Local energies of the XXZ chain

Each site n ∈ ℤ has a spin ½, with Pauli matrices Xₙ, Yₙ, Zₙ, and

H = Σₙ [XₙXₙ₊₁ + YₙYₙ₊₁ + 0.25 ZₙZₙ₊₁].

Bound the ground-state energy per site, e, by Barta's inequality with Jastrow functions.

Bounds are rounded outwards (lower ones down, upper ones and ⟨H⟩ up). Gaps come from the printed bounds.

Turning sites 1, 3, … by π about z leaves no positive off-diagonal element. The ground state is then nonnegative, so for any ψ > 0, e is an average of the local energy Hψ/ψ per site over configurations, and at least its minimum.

For ψ = 1 the local energy is 0.25 on the repeated pattern ↑, −2.25 on ↑↓, −17/12 on ↑↑↓ and −1 on ↑↑↑↓, and a search of all patterns finds nothing lower than −2.25.

For ψ = Πₙ u^((1/2) ZₙZₙ₊₁), lowering Zₙ and raising Zₙ₊₁ multiplies ψ by u^(−Zₙ₋₁ + Zₙ₊₂) (with the values before the move).

pattern | local energy | at u = 4/5
↑ | 0.25 | 0.2500
↑↓ | −0.25 − 2u² | −1.5300
↑↑↓ | −17/12 | −1.4167
↑↑↑↓ | −1 | −1.0000
↑↑↓↓ | −u⁻² | −1.5625

Each piece of the local energy depends on at most four consecutive spins, so a configuration is a path through overlapping words, and the lowest is a cycle. The table shows a few, including the lowest from a search of them all, the pattern ↑↑↓↓, so e ≥ −1.5625. In units of 1/400, the pieces that depend on a word's last spin and on none later add up to 100 on ↑↑↑↑, −100 on ↑↑↑↓, −900 on ↑↑↓↑, −1150 on ↑↑↓↓, −700 on ↑↓↑↑, −612 on ↑↓↑↓, −100 on ↑↓↓↑, 100 on ↑↓↓↓, 100 on ↓↑↑↑, −100 on ↓↑↑↓, −612 on ↓↑↓↑, −700 on ↓↑↓↓, −1150 on ↓↓↑↑, −900 on ↓↓↑↓, −100 on ↓↓↓↑, 100 on ↓↓↓↓. With V equal to 0 on ↑↑↑, −525 on ↑↑↓, −75 on ↑↓↑, 0 on ↑↓↓, 0 on ↓↑↑, −75 on ↓↑↓, −525 on ↓↓↑, 0 on ↓↓↓, adding V(word without its first spin) − V(word without its last) brings each to −625 or more.

For ψ = Πₙ u^((1/2) ZₙZₙ₊₁) v^((1/2) ZₙZₙ₊₂) w^((1/2) ZₙZₙ₊₃), lowering Zₙ and raising Zₙ₊₁ multiplies ψ by u^(−Zₙ₋₁ + Zₙ₊₂) v^(−Zₙ₋₂ + Zₙ₋₁ − Zₙ₊₂ + Zₙ₊₃) w^(−Zₙ₋₃ + Zₙ₋₂ − Zₙ₊₃ + Zₙ₊₄).

pattern | local energy | at u = 13/21, v = 6/7, w = 24/25
↑ | 0.25 | 0.2500
↑↓ | −0.25 − 2u²v⁻⁴w⁴ | −1.45601
↑↑↓ | −1/12 − (4/3)v²w⁻⁴ | −1.2367
↑↑↑↓ | −w² | −0.9216
↑↑↓↓ | −u⁻²v⁴ | −1.4085
↑↑↑↓↓↓ | 1/12 − (2/3)u⁻²w⁴ | −1.3942
↑↑↓↑↓↓ | −0.75 − (1/3)(u⁻²v⁴w⁻⁴ + u²w⁻⁴) | −1.4532

With words of eight spins, the search finds no cycle below the pattern ↑↓, so e ≥ −1.4561.

A matrix-product state of bond dimension 32 gives e ≤ −1.380. Each row below optimizes one factor for every product of z components of its type and of even degree. The factors printed above were simplified, so a row of the same type can do better. A gap is the distance to −1.380 as a fraction of |e| ≈ 1.380.

products | factors | e ≥ | gap | some lowest patterns | ⟨H⟩ in ψ | time
pairs, distance ≤ 1 | 1 | −1.545 | 12% | ↑↓, ↑↑↓↓ | −1.211 | 0.01 s
pairs, distance ≤ 2 | 2 | −1.545 | 12% | ↑↓, ↑↑↓, ↑↑↓↓ | −1.133 | 0.01 s
pairs, distance ≤ 3 | 3 | −1.451 | 5.1% | ↑↓, ↑↑↓↓, ↑↑↑↓↓↓ | −1.323 | 0.02 s
pairs, distance ≤ 4 | 4 | −1.451 | 5.1% | ↑↓, ↑↑↓↓, ↑↑↑↓↓↓ | −1.310 | 0.02 s
pairs, distance ≤ 5 | 5 | −1.423 | 3.1% | ↑↓, ↑↑↓↓, ↑↑↓↑↓↓ | −1.350 | 0.04 s
pairs, distance ≤ 6 | 6 | −1.423 | 3.1% | ↑↓, ↑↑↓↓, ↑↑↑↑↓↓↓↓ | not computed | 0.2 s
degree ≤ 4, distance ≤ 5 | 15 | −1.420 | 2.9% | ↑↓, ↑↑↓↓, ↑↑↓↓↑↓ | −1.102 | 0.2 s
degree ≤ 4, distance ≤ 6 | 26 | −1.420 | 2.9% | ↑↓, ↑↑↓↓, ↑↑↓↓↑↓ | not computed | 0.8 s

So local energies and that state give −1.420 ≤ e ≤ −1.380. The lower bound comes from the optimized factors of the row “degree ≤ 4, distance ≤ 5”, by a separate certificate that is not printed. For comparison, locally translation-invariant density matrices on seven spins give e ≥ −1.420 (0.5 s).